Effective mass along ∇x from the ground state's density, in a tetragonal lattice with space group P4₂cm

In the infinite continuum, H = −∇² + (∇²√ρ)/√ρ has ground state √ρ, where

ρ = 1 − 0.15 C₁ − 0.6 C₂ + 0.2 C₃
C₁ = cos x + cos y
C₂ = sin x sin y cos z
C₃ = sin 2z

The coordinates are the phases of the reciprocal basis vectors, in which ∇² = ∂x² + ∂y² + 0.75∂z². For small k along ∇x the lowest band is φ|k|². Bound φ = m/m*, which is also a mean-field condensate's superfluid fraction at this density.

Bounds are rounded outwards (lower ones down, upper ones up). Percentages come from the printed numbers.

For periodic u, the state √ρ exp(iκ(x + u)) has energy κ²J, where J = ⟨ρ|∇(x + u)|²⟩ is a mean over the cell. The best u is exact to order κ², so φ = min J. Subdividing the cell proves 0.26 ≤ ρ ≤ 1.74, so φ ≥ 0.26. By Cauchy–Schwarz, any conserved current also gives a lower bound. A uniform one gives φ ≥ 1/⟨1/ρ⟩ ≥ 0.89, and straight streamlines (Leggett) the mean of each line's harmonic mean, φ ≥ 0.93. At fixed x, ρ averages to 1 − 0.15 cos x, so the best u(x) gives the harmonic mean of that, φ ≤ 0.989.

Any u has a residual r = ∇·ρ∇(x + u), and correcting it would lower J by exactly ⟨r (−∇·ρ∇)⁻¹ r⟩. Replacing ρ there by its extremes puts the minimum between J − R/0.26 and J − R/1.74, where R = ⟨r (−∇²)⁻¹ r⟩. These 13 waves are needed, with −∇²f = tf:

wave | t | mean square
f₁ = sin x | 1 | 1/2
f₂ = cos x sin y cos z | 2.75 | 1/8
f₃ = sin y cos z | 1.75 | 1/4
f₄ = sin x cos y | 2 | 1/4
f₅ = cos x sin y sin z | 2.75 | 1/8
f₆ = sin 2x | 4 | 1/2
f₇ = sin x sin 2z | 4 | 1/4
f₈ = cos 2x sin y cos z | 5.75 | 1/8
f₉ = cos x sin 2y cos z | 5.75 | 1/8
f₁₀ = sin 2x cos 2z | 7 | 1/4
f₁₁ = sin 2x cos 2y | 8 | 1/4
f₁₂ = cos x sin y sin 3z | 8.75 | 1/8
f₁₃ = sin 2x cos 2y cos 2z | 11 | 1/8

∇x·∇C₁ = −f₁, ∇x·∇C₂ = f₂ and ∇x·∇C₃ = 0. So u = 0 has r = 0.15 f₁ − 0.6 f₂ and R = 0.15²×(1/2)/1 + 0.6²×(1/8)/2.75 ≈ 0.02761, giving 0.893 ≤ φ ≤ 0.985, which gains nothing from below. Next vary u in f₁ and f₂.

−∇·(C₁∇f₁) = f₄ + f₆
−∇·(C₂∇f₁) = −f₈
−∇·(C₃∇f₁) = f₇
−∇·(C₁∇f₂) = (7/8) f₃ + (15/8) f₈ + (15/8) f₉
−∇·(C₂∇f₂) = (1/4) f₆ + (7/16) f₁₀ − (1/2) f₁₁ − (11/16) f₁₃
−∇·(C₃∇f₂) = (5/8) f₅ + (17/8) f₁₂

With coefficients c₁ and c₂, J = 1 − 0.15 c₁ + 0.15 c₂ + 0.5 c₁² + 0.34375 c₂². Near its minimum, u = 0.15 f₁ − 0.22 f₂ has J ≈ 0.97239 and
r = 0.005 f₂ − 0.028875 f₃ + 0.0225 f₄ + 0.0275 f₅ − 0.0105 f₆ − 0.03 f₇ − 0.151875 f₈ − 0.061875 f₉ − 0.05775 f₁₀ + 0.066 f₁₁ + 0.0935 f₁₂ + 0.09075 f₁₃.
Then R ≈ 0.001346 (its largest parts being 37% from f₈, 10% from f₁₁ and 9.3% from f₁₂), so 0.9672 ≤ φ ≤ 0.9717. The best u has the symmetry of ∇x·∇ρ, and all such waves up to a cutoff give:

symmetrized waves in u | J ≤ | φ ≥ | φ ≤ | width/(1 − φ) | time
6 with t ≤ 2.75 | 0.9722 | 0.9677 | 0.9716 | 13% | 2 ms
15 with t ≤ 5 | 0.9721 | 0.9679 | 0.9715 | 12% | 10 ms
33 with t ≤ 9 | 0.97105 | 0.97040 | 0.97096 | 1.9% | 2 ms
76 with t ≤ 16 | 0.970867 | 0.970780 | 0.970854 | 0.25% | 20 ms
168 with t ≤ 26.75 | 0.9708399 | 0.9708320 | 0.9708388 | 0.023% | 25 ms
374 with t ≤ 45.75 | 0.97083720 | 0.97083672 | 0.97083713 | 0.0014% | 53 ms

So 1.03003889 ≤ m*/m ≤ 1.03003933. Second order in ρ − 1 gives 1 − 0.02761, which is provably too high, by about 5.3% of 1 − φ. Along ∇z, φ lies in [0.9655, 0.9656], so that direction is heavier.

Changing the modulation gives:

ρ | second order | certified φ
1 − 0.075 C₁ − 0.3 C₂ + 0.1 C₃ | 0.9931 | [0.9930, 0.9931]
1 − 0.6 C₂ + 0.2 C₃ | 0.9836 | [0.9829, 0.9830]
1 − 0.15 C₁ + 0.2 C₃ | 0.9888 | [0.9885, 0.9886]
1 − 0.15 C₁ − 0.6 C₂ | 0.9724 | [0.9711, 0.9712]